What does it cost to align the spins of Bi⁷⁺?

The bismuth ion Bi⁷⁺ has 76 electrons and a fixed nucleus, with H = Σᵢ(−½∇ᵢ² − 83/rᵢ) + W (continuum, nonrelativistic, atomic units), where W sums 1/rᵢⱼ over 2850 pairs. Bound the lowest energy E(S) at total spin S = 0, 6, 11, 17, 23, 28, 33, 37 and 38, and compare it with the ground state's, E₀.

Bounds, including those on the percentage cost of full polarization, are rounded outwards (lower ones down, upper ones up). Gaps and percentages come from the printed numbers.

The Hartree–Fock determinant [Xe] 4f¹⁴ 5d⁸ ³F gives E₀ ≤ −20083. A multiplet of spin S or more has a component with 38 + S electrons up and 38 − S down, which fill levels separately. Without W, shell n holds n² of each at −3444.5/n²:

S | up, by shell | down, by shell | Σ 1/(2n²) | E(S) ≥
0 | 1 + 4 + 9 + 16 + 8 | 1 + 4 + 9 + 16 + 8 | 108/25 | −29761
6 | 1 + 4 + 9 + 16 + 14 | 1 + 4 + 9 + 16 + 2 | 108/25 | −29761
11 | 1 + 4 + 9 + 16 + 19 | 1 + 4 + 9 + 13 | 3429/800 | −29528
17 | 1 + 4 + 9 + 16 + 25 | 1 + 4 + 9 + 7 | 135/32 | −29063
23 | 1 + 4 + 9 + 16 + 25 + 6 | 1 + 4 + 9 + 1 | 395/96 | −28346
28 | 1 + 4 + 9 + 16 + 25 + 11 | 1 + 4 + 5 | 283/72 | −27078
33 | 1 + 4 + 9 + 16 + 25 + 16 | 1 + 4 | 67/18 | −25643
37 | 1 + 4 + 9 + 16 + 25 + 20 | 1 | 59/18 | −22581
38 | 1 + 4 + 9 + 16 + 25 + 21 | 0 | 67/24 | −19232

This already excludes S = 38 for the ground state. Smearing the 76 electrons to Gaussians of width s lowers their repulsion, and their difference from a screening charge (charges q shaped like exp(−r²/a²)) has a positive Coulomb energy. Dropping that square gives Onsager's inequality W ≥ Σᵢu(rᵢ) − D, with u(r) = maxₛ[Σq erf(r/√(a² + s²))/r − 1/(√(2π)s)] and D = ΣΣqq′/√(π(a² + a′²)). That leaves independent electrons, whose lowest levels we add up. In −½∇² − 83/r + u with no condition on the spin, (q, a) = (3.6, 0.025), (14.8, 0.093), (33.3, 0.29), (23.8, 0.76) gives D ≤ 7629.89 and, per electron, the lower bounds 1s² −3009.91, 2s² −516.95, 2p⁶ −500.04, 3s² −128.81, 3p⁶ −120.33, 3d¹⁰ −104.06, 4s² −32.84, 4p⁶ −29.01, 4d¹⁰ −21.79, 4f¹⁴ −11.92, 5s² −9.08, 5p⁶ −7.69, 5d⁸ −5.31, so E₀ ≥ −12805.46 − 7629.89 ≥ −20436.

Refitting the screening for each S, and taking a determinant of that spin, brackets each excitation energy:

S | determinant | E(S) ≤ | E(S) ≥ | E(S) − E₀
0 | [Xe] 4f¹⁴ 5d⁸ | −20083 | −20436 | 0 to 353
6 | [Kr] 4d¹⁰ 4f¹⁴ 5s² 5p⁴ 5d⁵ 5f 6s 6p³ | −20069 | −20419 | 0 to 367
11 | [Kr] 4d¹⁰ 4f¹¹ 5s 5p³ 5d⁵ 5f⁶ 6s 6p³ | −20031 | −20374 | 0 to 405
17 | [Kr] 4d⁸ 4f⁷ 5s 5p³ 5d⁵ 5f⁷ 6s 6p³ 6d⁵ | −19933 | −20264 | 0 to 503
23 | [Ar] 3d¹⁰ 4s² 4p³ 4d⁵ 4f⁷ 5s 5p³ 5d⁵ 5f⁷ 5g⁶ 6s 6p³ 6d⁵ | −19745 | −20060 | 23 to 691
28 | [Ar] 3d⁶ 4s 4p³ 4d⁵ 4f⁷ 5s 5p³ 5d⁵ 5f⁷ 5g⁹ 6s 6p³ 6d⁵ 6f 7s | −19224 | −19513 | 570 to 1212
33 | [Ne] 3s 3p³ 3d⁵ 4s 4p³ 4d⁵ 4f⁷ 5s 5p³ 5d⁵ 5f⁷ 5g⁹ 6s 6p³ 6d⁵ 6f⁷ | −18499 | −18754 | 1329 to 1937
37 | 1s² 2s 2p³ 3s 3p³ 3d⁵ 4s 4p³ 4d⁵ 4f⁷ 5s 5p³ 5d⁵ 5f⁷ 5g⁹ 6s 6p³ 6d⁵ 6f⁷ 7s 7p³ | −16251 | −16449 | 3634 to 4185
38 | 1s 2s 2p³ 3s 3p³ 3d⁵ 4s 4p³ 4d⁵ 4f⁷ 5s 5p³ 5d⁵ 5f⁷ 5g⁹ 6s 6p³ 6d⁵ 6f⁷ 7s 7p³ 7d | −13140 | −13306 | 6777 to 7296

Here are the certificates for four of these rows. For S = 17, (q, a) = (3.9, 0.026), (15.6, 0.098), (29.6, 0.29), (26, 0.97) and D ≤ 6979.09 (the unrounded sum of self-energies near 233, 991, 1205, 278 and cross terms near 677, 447, 118, 1702, 469, 858). For S = 23, (q, a) = (3.6, 0.025), (13.8, 0.091), (24.9, 0.25), (32.5, 0.88) and D ≤ 6684.09 (the unrounded sum of self-energies near 207, 835, 989, 479 and cross terms near 594, 403, 150, 1457, 572, 998). For S = 33, (q, a) = (3.5, 0.025), (11.7, 0.086), (25.7, 0.31), (34.1, 0.94) and D ≤ 5690.16 (the unrounded sum of self-energies near 195, 635, 850, 494 and cross terms near 516, 326, 143, 1055, 477, 999). For S = 38, (q, a) = (3.5, 0.039), (13.5, 0.14), (31.8, 0.42), (26.8, 1.2) and D ≤ 4785.20 (the unrounded sum of self-energies near 125, 519, 961, 239 and cross terms near 367, 298, 88.2, 1094, 338, 756). Lower bounds on the filled levels:

subshell | S = 17 | S = 23 | S = 33 | S = 38
1s | 1↑ 1↓ −3021.69 | 1↑ 1↓ −3029.24 | 1↑ 1↓ −3069.60 | 1↑ −3162.64
2s | 1↑ 1↓ −528.99 | 1↑ 1↓ −536.12 | 1↑ 1↓ −571.46 | 1↑ −618.80
2p | 3↑ 3↓ −512.02 | 3↑ 3↓ −519.27 | 3↑ 3↓ −555.78 | 3↑ −610.10
3s | 1↑ 1↓ −140.39 | 1↑ 1↓ −146.49 | 1↑ −169.51 | 1↑ −188.96
3p | 3↑ 3↓ −131.94 | 3↑ 3↓ −138.16 | 3↑ −162.26 | 3↑ −183.75
3d | 5↑ 5↓ −115.80 | 5↑ 5↓ −122.26 | 5↑ −149.12 | 5↑ −173.54
4s | 1↑ 1↓ −42.01 | 1↑ 1↓ −46.05 | 1↑ −56.22 | 1↑ −64.49
4p | 3↑ 3↓ −38.17 | 3↑ −42.24 | 3↑ −52.70 | 3↑ −61.54
4d | 5↑ 3↓ −31.00 | 5↑ −35.14 | 5↑ −46.34 | 5↑ −55.78
4f | 7↑ −21.37 | 7↑ −25.75 | 7↑ −38.33 | 7↑ −47.46
5s | 1↑ −13.62 | 1↑ −15.02 | 1↑ −18.87 | 1↑ −22.30
5p | 3↑ −12.00 | 3↑ −13.35 | 3↑ −17.18 | 3↑ −20.73
5d | 5↑ −9.11 | 5↑ −10.34 | 5↑ −14.13 | 5↑ −17.69
5f | 7↑ −5.56 | 7↑ −6.61 | 7↑ −10.20 | 7↑ −13.38
5g | empty | 6↑ −3.04 | 9↑ −5.50 | 9↑ −8.03
6s | 1↑ −5.05 | 1↑ −5.43 | 1↑ −6.51 | 1↑ −7.95
6p | 3↑ −4.45 | 3↑ −4.80 | 3↑ −5.80 | 3↑ −7.21
6d | 5↑ −3.44 | 5↑ −3.75 | 5↑ −4.57 | 5↑ −5.82
6f | empty | empty | 7↑ −3.12 | 7↑ −4.00
7s | empty | empty | empty | 1↑ −3.35
7p | empty | empty | empty | 3↑ −3.05
7d | empty | empty | empty | 1↑ −2.51

So E(17) ≥ −13284.22 − 6979.09 ≥ −20264, E(23) ≥ −13375.51 − 6684.09 ≥ −20060, E(33) ≥ −13063.58 − 5690.16 ≥ −18754 and E(38) ≥ −8520.44 − 4785.20 ≥ −13306. As −20060 > −20083, every ground state of Bi⁷⁺ has S ≤ 22. S = 17 is not excluded: its determinant is 150 above the best one, but its gap is 331. Between neighbouring rows the bounds prove E(23) < E(28), E(28) < E(33), E(33) < E(37) and E(37) < E(38).

Each gap, split by evaluating the steps in the determinant, against its exchange energy X (uncertified):

S | gap | smearing loss | dropped square | the rest | X | gap/X
0 | 353 | 153 | 196 | 4 | 363 | 0.97
6 | 350 | 151 | 196 | 3 | 362 | 0.97
11 | 343 | 148 | 192 | 3 | 360 | 0.95
17 | 331 | 142 | 185 | 4 | 354 | 0.94
23 | 315 | 134 | 177 | 4 | 352 | 0.89
28 | 289 | 122 | 164 | 3 | 340 | 0.85
33 | 255 | 105 | 147 | 3 | 333 | 0.77
37 | 198 | 79 | 117 | 2 | 307 | 0.64
38 | 166 | 60 | 103 | 3 | 287 | 0.58

From S = 0 to 38 the antiparallel pairs, which no Fermi hole keeps apart, go from 1444 to 0, and the smearing loss from 42% to 21% of X. Full polarization costs between 33.7% and 35.8% of the total binding energy.